Closed-form bounds for a benzenoid C₃₁H₁₇ radical of eight rings in the Hubbard model

The molecule is C₃₁H₁₇, with the SMILES [CH]1C=Cc2ccc3ccc4c5c(ccc6c7ccccc7ccc65)cc5cc1c2c3c54. Its 31 carbons, numbered in that order, have one π orbital each, and the 38 bonds are 1–2–…–24, 25–26–…–31, 1–28, 4–29, 7–30, 10–31, 11–24, 12–25, 15–24, 16–21 and 26–31. The Hamiltonian is H = −t Σ hᵢⱼ + U Σ nᵢ↑nᵢ↓, where hᵢⱼ = Σσ (c†ᵢσ cⱼσ + h.c.) hops along a bond. Here t = 1 and U = 2, so energies are in units of t.

We bracket E₀, the lowest energy of this finite lattice model with 31 π electrons, from the bond graph and its spectrum. Working figures are rounded, while bounds come from interval arithmetic.

Bounds are rounded outwards (lower ones down, upper ones up), and working figures to the nearest. Gaps and percentages come from the printed bounds.

The graph is bipartite, with the 16 atoms 1, 3, 5, 7, 9, 11, 13, 15, 17, 19, 21, 23, 25, 27, 29 and 31 on one sublattice and 15 on the other, so by Lieb's theorem the ground state has spin 1/2. Its adjacency matrix A has one zero eigenvalue, and the others are ±x, where y = x² solves y¹⁵ − 38y¹⁴ + 644y¹³ − … − 4668 = 0. So x = 2.6362, 2.4510, 2.1916, 1.9602, 1.8479, 1.5796, 1.4895, 1.4142, 1.2555, 1.1450, 1.0805, 0.9056, 0.8194, 0.6792 and 0.5114. Dropping the repulsion gives E₀ ≥ −2Σx ≥ −43.934.

At half filling the repulsion equals Σ(nᵢ − 1)². Give each atom all of its repulsion and half of each hop. Its d neighbours act as one orbital with hopping √d/2, so that star's lowest energy is 0.5 − √(0.25 + d). With 17 of degree 2 and 14 of degree 3, E₀ ≥ −17×1.0000 − 14×1.3028 = −35.2392.

Langer and Mattis's bound splits H − 15.5 by spin, into two copies of Tσ + 0.5Σsᵢ(nᵢσ − ½), where Tσ is one spin's hopping and sᵢ = 2nᵢ,−σ − 1 = ±1 is conserved. With s the diagonal matrix of those signs, each is at least −½tr√(A² + 0.25 − 0.5(As + sA)). Changing sign on one sublattice reverses only the last term, so by concavity it can be dropped:
E₀ ≥ 15.5 − tr√(A² + 0.25) ≈ 15.5 − 2(2.6832 + 2.5015 + 2.2479 + 2.0230 + 1.9143 + 1.6568 + 1.5712 + 1.5000 + 1.3514 + 1.2494 + 1.1906 + 1.0345 + 0.9599 + 0.8434 + 0.7152) − 0.5 = −31.8846, and the certified bound is E₀ ≥ −31.885.

For upper bounds, let the two spins fill the negative levels of −A with opposite staggered potentials ±Δ. At Δ = 0.2, with ω = √(x² + Δ²), each eigenvalue ±x contributes −x²/ω to the hopping energy and Δ/ω to the total staggered moment.

x | eigenvalues | ω | x²/ω | Δ/ω
2.6362 | 2 | 2.644 | 2.628 | 0.076
2.4510 | 2 | 2.459 | 2.443 | 0.081
2.1916 | 2 | 2.201 | 2.182 | 0.091
1.9602 | 2 | 1.970 | 1.950 | 0.102
1.8479 | 2 | 1.859 | 1.837 | 0.108
1.5796 | 2 | 1.592 | 1.567 | 0.126
1.4895 | 2 | 1.503 | 1.476 | 0.133
1.4142 | 2 | 1.428 | 1.401 | 0.140
1.2555 | 2 | 1.271 | 1.240 | 0.157
1.1450 | 2 | 1.162 | 1.128 | 0.172
1.0805 | 2 | 1.099 | 1.062 | 0.182
0.9056 | 2 | 0.927 | 0.885 | 0.216
0.8194 | 2 | 0.843 | 0.796 | 0.237
0.6792 | 2 | 0.708 | 0.652 | 0.282
0.5114 | 2 | 0.549 | 0.476 | 0.364
0.0000 | 1 | 0.200 | 0.000 | 1.000

The hopping energy is −43.446, and the moment per atom is m = 0.1914. Each atom's double occupancy is (1 − mᵢ²)/4, and uneven moments only lower the total, so this spin-density wave's repulsion is at most 15.5(1 − m²) ≈ 14.932, and E₀ ≤ −28.514. A self-consistent unrestricted determinant reaches −28.581, with |n↑ − n↓| = 0.42 (27), 0.37 (25), 0.28 (1), 0.27 (3), 0.18 (5), 0.17 (2), 0.16 (6, 9, 11, 13), 0.15 (8, 26), 0.14 (28), 0.13 (14), 0.12 (7), 0.11 (4, 10, 12, 29), 0.10 (15, 22, 30, 31), 0.09 (23), 0.08 (24), 0.07 (17, 20), 0.06 (18, 19) and 0.05 (16, 21) on the atoms in brackets.

A product of singlets puts the six-electron ground state on the hexagons {1, 2, 3, 4, 28, 29}, {7, 8, 9, 10, 30, 31}, {11, 12, 13, 14, 15, 24} and {16, 17, 18, 19, 20, 21} (at most −5.4094 each) and the two-electron one on 5–6, 22–23 and 26–27 (1 − √5 = −1.2361 each), and leaves one electron on atom 25. The other 11 bonds average to zero, so E₀ ≤ −25.345.

With the unrestricted determinant, −31.885 ≤ E₀ ≤ −28.581, a gap of 12% of that state's binding energy from separate atoms. Redoing the closed-form constructions at other U gives:

U | E₀ ≥ | ≤ spin-density wave | ≤ product of singlets | gap to the best of these
0.5 | −40.381 | −40.062 | −34.397 | 0.80%
1 | −37.209 | −36.193 | −31.089 | 2.8%
4 | −24.289 | −17.366 | −17.160 | 40%
8 | −15.855 | −9.267 | −9.608 | 65%
16 | −8.972 | −4.719 | −4.979 | 80%